Mean-field theory and entanglement in the XXZ model on an open chain of four sites

Each site has a spin ½ with Pauli matrices X, Y, Z, and a string is a product of these. Is the lowest energy of a product of single-site states also a lower bound on the lowest eigenvalue E₀?
  (a) H = 2X₁X₂ + 2Y₁Y₂ + 4X₂X₃ + 4Y₂Y₃ + 2X₃X₄ + 2Y₃Y₄ + Z₁Z₂ + 3Z₂Z₃ + Z₃Z₄
  (b) H = −X₁X₂ − Y₁Y₂ − X₂X₃ − Y₂Y₃ − X₃X₄ − Y₃Y₄ + Z₁Z₂ + 3Z₂Z₃ + Z₃Z₄

Bounds are rounded outwards (lower ones down, upper ones up). Percentages come from the rounded numbers as printed.

(a) Such a product, with Bloch vectors (xᵢ, yᵢ, zᵢ), has the energy E = 2x₁x₂ + 2y₁y₂ + 4x₂x₃ + 4y₂y₃ + 2x₃x₄ + 2y₃y₄ + z₁z₂ + 3z₂z₃ + z₃z₄. Each vector has length at most 1, so with one Lagrange multiplier for each site,
  L = 2(x₁² + y₁² + z₁²) + 6(x₂² + y₂² + z₂²) + 6(x₃² + y₃² + z₃²) + 2(x₄² + y₄² + z₄²) ≤ 16,
and completing the squares gives
  2E + L = 2(x₁ + x₂)² + 4(x₂ + x₃)² + 2(x₃ + x₄)² + 2(y₁ + y₂)² + 4(y₂ + y₃)² + 2(y₃ + y₄)² + (1/2)(2z₁ + z₂)² + (1/2)(z₃ + 2z₄)² + (1/22)(11z₂ + 6z₃)² + (85/22)z₃².
So every product of single-site states, and every mixture of them, has E ≥ −8.

Now allow entanglement, and take these blocks side by side (unnormalized, with Z = 1 on ↑):
  |↑↑↑⟩ + 5|↑↑↓⟩ − 7|↑↓↑⟩ − 3|↑↓↓⟩ + 3|↓↑↑⟩ + 7|↓↑↓⟩ − 5|↓↓↑⟩ − |↓↓↓⟩ on sites 1, 2 and 3, with ⟨X₃⟩ = 13/21, ⟨Y₃⟩ = ⟨Z₃⟩ = 0, ⟨X₁X₂⟩ = −13/21, ⟨Y₁Y₂⟩ = ⟨Z₁Z₂⟩ = −8/21, ⟨X₂X₃⟩ = −19/21, ⟨Y₂Y₃⟩ = ⟨Z₂Z₃⟩ = −16/21
  |↑⟩ − |↓⟩ on site 4, with ⟨X₄⟩ = −1, ⟨Y₄⟩ = ⟨Z₄⟩ = 0
A term's mean is the product of its parts' means in the blocks. This gives ⟨H⟩ = 2·(−13/21) + 2·(−8/21) + 4·(−19/21) + 4·(−16/21) + 2·(13/21)·(−1) − 8/21 + 3·(−16/21) = −88/7 ≤ −12.5714. That is 57% deeper than the bound on products. So mean-field theory gives no lower bound, and every ground state is entangled.

On any set of mutually anticommuting strings P, Σ⟨P⟩² ≤ 1, because the operator Σ⟨P⟩P has the mean Σ⟨P⟩² and squares to that same number. These inequalities can be added with weights. The weighted sets
  4 × {Y₁Y₂, X₂X₃}
  2 × {X₂X₃, Z₁Z₂}
  3 × {X₁X₂, Z₂Z₃}
  1 × {X₁X₂, Y₂Y₃}
  4 × {Y₂Y₃, X₃X₄}
  2 × {Y₂Y₃, Z₃Z₄}
  1 × {X₂X₃, Y₃Y₄}
  3 × {Y₃Y₄, Z₂Z₃}
add up to 4⟨X₁X₂⟩² + 4⟨Y₁Y₂⟩² + 7⟨X₂X₃⟩² + 7⟨Y₂Y₃⟩² + 4⟨X₃X₄⟩² + 4⟨Y₃Y₄⟩² + 2⟨Z₁Z₂⟩² + 6⟨Z₂Z₃⟩² + 2⟨Z₃Z₄⟩² ≤ 20. By Cauchy–Schwarz, with each squared coupling divided by its coefficient in that sum,
  ⟨H⟩² ≤ 20·(4/4 + 4/4 + 16/7 + 16/7 + 4/4 + 4/4 + 1/2 + 9/6 + 1/2) = 1550/7,
so all states have ⟨H⟩ ≥ −14.8805.

Hence −14.8805 ≤ E₀ ≤ −12.5714, a gap of 18% of the trial energy's depth below the spectrum's mean (at 0). Numerically (uncertified) E₀ ≈ −14.1145, so the upper bound has 67% of the slack.

(b) Here E = −x₁x₂ − y₁y₂ − x₂x₃ − y₂y₃ − x₃x₄ − y₃y₄ + z₁z₂ + 3z₂z₃ + z₃z₄. With
  L = (x₁² + y₁² + z₁²) + 4(x₂² + y₂² + z₂²) + 4(x₃² + y₃² + z₃²) + (x₄² + y₄² + z₄²) ≤ 10,
we have
  2E + L = (x₁ − x₂)² + (−x₃ + x₄)² + (y₁ − y₂)² + (−y₃ + y₄)² + (z₁ + z₂)² + 3(z₂ + z₃)² + (z₃ + z₄)² + (1/3)(3x₂ − x₃)² + (8/3)x₃² + (1/3)(3y₂ − y₃)² + (8/3)y₃².
So every product of single-site states has E ≥ −5.

Now allow entanglement, and start from the uniform mixture with Z₁Z₂ = Z₂Z₃ = Z₃Z₄ = −1. With c = cos θ and s = sin θ, U = exp(iθG/2) has U†PU = cP + i·sPG if P anticommutes with G. Apply U in turn for
  G = Z₁Y₂X₃, c₁ = 21/29, s₁ = 20/29
  G = Z₂X₃Y₄, c₂ = 12/13, s₂ = −5/13
  G = Y₁X₂Z₃, c₃ = 12/13, s₃ = −5/13
Only products of the fixed strings have nonzero means in the starting state, so ⟨X₁X₂⟩ = −c₁c₂s₃ = 1260/4901, ⟨Y₁Y₂⟩ = −c₂s₃ = 60/169, ⟨X₂X₃⟩ = s₁c₂c₃ = 2880/4901, ⟨Y₂Y₃⟩ = s₁ = 20/29, ⟨X₃X₄⟩ = −c₁s₂c₃ = 1260/4901, ⟨Y₃Y₄⟩ = −s₂c₃ = 60/169, ⟨Z₁Z₂⟩ = ⟨Z₃Z₄⟩ = −c₁ = −21/29, ⟨Z₂Z₃⟩ = −c₂c₃ = −144/169. This gives ⟨H⟩ = −1260/4901 − 60/169 − 2880/4901 − 20/29 − 1260/4901 − 60/169 − 21/29 + 3·(−144/169) − 21/29 ≤ −6.5060. That is 30% deeper than the bound on products, so the ground state is entangled.

The weighted sets
  1 × {Y₁Y₂, X₂X₃}
  4 × {X₂X₃, Z₁Z₂}
  4 × {X₁X₂, Z₂Z₃}
  3 × {Y₁Y₂, Z₂Z₃}
  1 × {Y₂Y₃, X₃X₄}
  3 × {X₃X₄, Z₂Z₃}
  4 × {Y₂Y₃, Z₃Z₄}
  4 × {Y₃Y₄, Z₂Z₃}
add up to 4⟨X₁X₂⟩² + 4⟨Y₁Y₂⟩² + 5⟨X₂X₃⟩² + 5⟨Y₂Y₃⟩² + 4⟨X₃X₄⟩² + 4⟨Y₃Y₄⟩² + 4⟨Z₁Z₂⟩² + 14⟨Z₂Z₃⟩² + 4⟨Z₃Z₄⟩² ≤ 24. By Cauchy–Schwarz,
  ⟨H⟩² ≤ 24·(1/4 + 1/4 + 1/5 + 1/5 + 1/4 + 1/4 + 1/4 + 9/14 + 1/4) = 2136/35,
so all states have ⟨H⟩ ≥ −7.8121.

Hence −7.8121 ≤ E₀ ≤ −6.5060, a gap of 20% of the trial energy's depth below the spectrum's mean (at 0). Numerically E₀ ≈ −7.4983, so the upper bound has 76% of the slack.